From density inequalities to an energy bound: Ag²¹⁺

Ag²¹⁺ (iron-like silver) has 26 electrons and a fixed nucleus, with H = Σᵢ(−½∇ᵢ² − 47/rᵢ) + W (continuum, nonrelativistic, atomic units), where W sums 1/rᵢⱼ over 325 pairs. A state with density ρ has kinetic energy T ≥ K∫ρ^(5/3) with K = 2.235 (Lieb–Thirring, with Frank, Hundertmark, Jex and Nam's constant), and ⟨W⟩ ≥ D(ρ) − C∫ρ^(4/3) with C = 1.68 (Lieb–Oxford), where D is the Hartree energy. Use them to bound Ag²¹⁺'s lowest energy E.

Bounds are rounded outwards (lower ones down, upper ones up). Gaps and percentages come from the printed numbers.

The Hartree–Fock determinant [Ar] 3d⁸ ³F gives E ≤ −4985. It has T = 4985 against K∫ρ^(5/3) = 3651, and a repulsion 123 below its Hartree energy against the allowance C∫ρ^(4/3) = 263 (ρ spherically averaged). So Lieb–Thirring gives away 1334, or 27% of T, and Lieb–Oxford 140.

Without W, Lieb–Thirring gives E ≥ −1.471 × 47² × 26^(1/3) ≥ −9627, where the exact shells give −47²(2/2 + 8/8 + 16/18) ≥ −6382. To keep W, use D(ρ) ≥ ∫Vρ − D(σ), which drops D(ρ − σ) ≥ 0. Here σ is a sum of Gaussians of charges q and radii a, with the potential V = Σq erf(r/a)/r. Then E ≥ 26μ − D(σ) + ∫min[Kρ^(5/3) − Cρ^(4/3) − (47/r − V + μ)ρ], minimized over ρ at each point. With (q, a) = (0.34, 0.0056), (2.1, 0.027), (7.4, 0.084), (16.3, 0.23) and μ = −38, E ≥ −7989. That is still 1607 below the bare shells.

Instead, apply Lieb–Thirring only to a share ε of T, just to tame the concave term, and keep the rest exact. As f(ρ) = εKρ^(5/3) − Cρ^(4/3) ≥ −C²ρ/(4εK), that costs about εT + 26C²/(4εK) = 4985ε + 8.21/ε, which suggests ε ≈ 0.041. The full bound is best at ε = 0.039, which leaves 26 electrons in h = −0.4805∇² − 47/r + V − C²/(0.156K), a shift of about 8.09. Then (q, a) = (1.4, 0.019), (6.5, 0.084), (18, 0.28) gives D(σ) ≤ 1375.62 (the unrounded sum of self-energies near 41.2, 201, 462 and cross terms near 119, 101, 452) and, per electron, the lower bounds 1s² −953.42, 2s² −162.61, 2p⁶ −153.02, 3s² −53.17, 3p⁶ −49.47, 3d⁸ −42.84, so E ≥ −3896.06 − 1375.62 ≥ −5272.

A better line under f is a tangent to its convex envelope g, taken at the local value of σ: f(ρ) ≥ g(σ) + g′(σ)(ρ − σ). For ε = 0.054, g = f above ρ = (C/(2εK))³ = 337, where the determinant has about 7.3 electrons. Now h = −0.473∇² − 47/r + V + g′(σ), with (q, a) = (0.19, 0.0099), (1.3, 0.023), (6.4, 0.085), (18, 0.28). The tables give its terms at a few radii (adding V's parts as rounded), and then its filled levels beside the unscreened ones.

r | σ | V | g′(σ)
0.02 | 11500 | 9 + 51 + 83 + 72 = 215 | 51.9
0.05 | 1640 | 4 + 26 + 76 + 72 = 178 | 1.56
0.1 | 599 | 2 + 13 + 58 + 70 = 143 | −4.59
0.2 | 95.8 | 0.9 + 6.5 + 32.0 + 61.9 = 101.3 | −5.85
0.5 | 6.07 | 0.4 + 2.6 + 12.8 + 35.6 = 51.4 | −5.85
1 | under 0.001 | 0.2 + 1.3 + 6.4 + 18.0 = 25.9 | −5.85

subshell | electrons | −47²/(1.892n²) | determinant's orbital energy | level ≥
1s | 2 | −1168 | −939 | −922.22
2s | 2 | −292 | −160 | −159.85
2p | 6 | −292 | −150 | −151.83
3s | 2 | −130 | −48.4 | −51.21
3p | 6 | −130 | −44.4 | −47.83
3d | 8 | −130 | −37.7 | −41.55

With D(σ) ≤ 1370.42 (the unrounded sum of self-energies near 1.45, 29.3, 192, 462 and cross terms near 11.1, 16.0, 13.8, 107, 94.0, 444) and ∫[σg′(σ) − g(σ)] ≤ 63.39, E ≥ −3796.92 − 1370.42 − 63.39 ≥ −5231. Other shares, with σ refitted, give:

ε | constant shift: E ≥ | tangent: E ≥ | gain
0.01 | −5734 | −5734 | none
0.03 | −5288 | −5274 | 14
0.1 | −5487 | −5273 | 214
0.2 | −6121 | −5422 | 699

Evaluating each step in the determinant splits the gap (uncertified):

step | constant, ε = 0.039 | tangent, ε = 0.054
Lieb–Oxford | 140.0 | 140.0
Lieb–Thirring on εT | 52.0 | 72.0
replacing f by a line | 90.3 | 30.4
D(ρ − σ) | 0.6 | 0.3
the rest (orbital relaxation, mesh and rounding) | 4.1 | 3.3

The pointwise, constant and tangent bounds miss the determinant by 60%, 5.8% and 4.9% of its energy. In the last, Lieb–Oxford causes 57% of the gap. The bound −5231 closes 82% of the bare shells' gap. Onsager's smearing, which needs no share of T, gives the best bound, E ≥ −5097. The pointwise, constant and tangent bounds took 0.2, 0.4 and 2 seconds, but the constant one started from the σ of Onsager's bound, which took 1.